Bottom of the lowest band, from local energies, in a square lattice with plane group p4

A particle in the infinite continuum has H = −∇² + V, where

V = −2 C₁ − C₂
C₁ = cos x + cos y
C₂ = cos(2x + y) + cos(x − 2y)

Lengths are in units of a/2π and energies of (2πħ/a)²/2m, for a square of side a. Reciprocal vectors G = (h, j) have integer entries, and |G|² = h² + j². Bound the least energy E₀, which is measured from V's mean.

Bounds are rounded outwards (lower ones down, upper ones up). Percentages come from the printed numbers.

Term by term, V ≥ v = −(2×2 + 1×2) = −6. To improve on E₀ ≥ −6, write H = (∇ + ∇S)†·(∇ + ∇S) + ε, with S real and periodic. Here ε = V + ∇²S − |∇S|² is the local energy of exp(−S). The first term is nonnegative and annihilates exp(−S), so min ε ≤ E₀ ≤ max ε (Barta).

Build S from C₁ and C₂. Each symmetrized wave C below has −∇²C = tC, so its coefficient in ∇Cᵢ·∇Cⱼ is that in CᵢCⱼ times (tᵢ + tⱼ − t)/2.

wave | t | size at most
C₁ | 1 | 2
C₂ | 5 | 2
C₃ = cos x cos y | 2 | 1
C₄ = cos 2x + cos 2y | 4 | 2
C₅ = cos 2x cos 2y | 8 | 1
C₆ = cos(3x + y) + cos(x − 3y) | 10 | 2
C₇ = cos(3x − y) + cos(x + 3y) | 10 | 2
C₈ = cos(4x + 2y) + cos(2x − 4y) | 20 | 2

C₁² = 1 + 2 C₃ + (1/2) C₄, so |∇C₁|² = 1 − (1/2) C₄
C₁C₂ = C₃ + (1/2) C₄ + C₅ + (1/2) C₆, so ∇C₁·∇C₂ = 2 C₃ + (1/2) C₄ − C₅ − C₆
C₂² = 1 + C₇ + (1/2) C₈, so |∇C₂|² = 5 − (5/2) C₈

For S = s₁C₁ + s₂C₂, ε has mean −s₁² − 5 s₂², and its terms include C₁ times −2 − s₁ and C₂ times −1 − 5 s₂.

The coefficients −2 and −0.2 would make ∇²S cancel V. Tuned for a term-by-term estimate, S = −0.2 C₂ gives
ε = −0.2 − 2 C₁ + 0.1 C₈.
The waves add up to at most 4.200 in size, so E₀ ≥ −4.40.

Tuned for the true minimum, S = −1.2 C₁ − 0.08 C₂ gives
ε = −1.472 − 0.8 C₁ − 0.6 C₂ − 0.384 C₃ + 0.624 C₄ + 0.192 C₅ + 0.192 C₆ + 0.016 C₈.
Subdivision proves −3.03 ≤ ε ≤ 2.9 everywhere.

Since min ε is concave in S, it can be maximized numerically, and then proved by subdivision. The listed waves join S in order of their terms' sizes in the last ε above. The shortfall is measured from the upper end of −2.79488 ≤ E₀ ≤ −2.79487, which Ritz's method and a Schur complement give in 448 fully symmetric functions (the ground state is positive, so it has that symmetry).

waves in S | rounded coefficients of C₁, C₂ | E₀ ≥ | relative shortfall | time
C₁ and C₂ | −1.2, −0.07 | −3.00 | 7.3% | 31 ms
+ C₃, C₄ | −1.2, −0.07 | −2.90 | 3.8% | 94 ms
+ C₅, C₆, C₇, C₈ | −1.4, −0.11 | −2.814 | 0.68% | 0.3 s
+ 8 more from the previous row's ε | −1.4, −0.10 | −2.7996 | 0.17% | 0.6 s

The dual of the first row minimizes the energy over densities subject only to the uncertainty relation ⟨−∇²⟩ ≥ (1/4) ⟨C₁⟩²/⟨1 − (1/2) C₄⟩ and those for other mixtures of C₁ and C₂. These means are uncertified:

mean of | relaxed density | ground state
C₁ | 1.6 | 1.6
C₂ | 0.92 | 0.81
−∇² | 1.1 | 1.3

Second-order perturbation theory gives −2²×1/1 − 1²×1/5 ≈ −4.200, which is provably too low, by about 50% of |E₀|.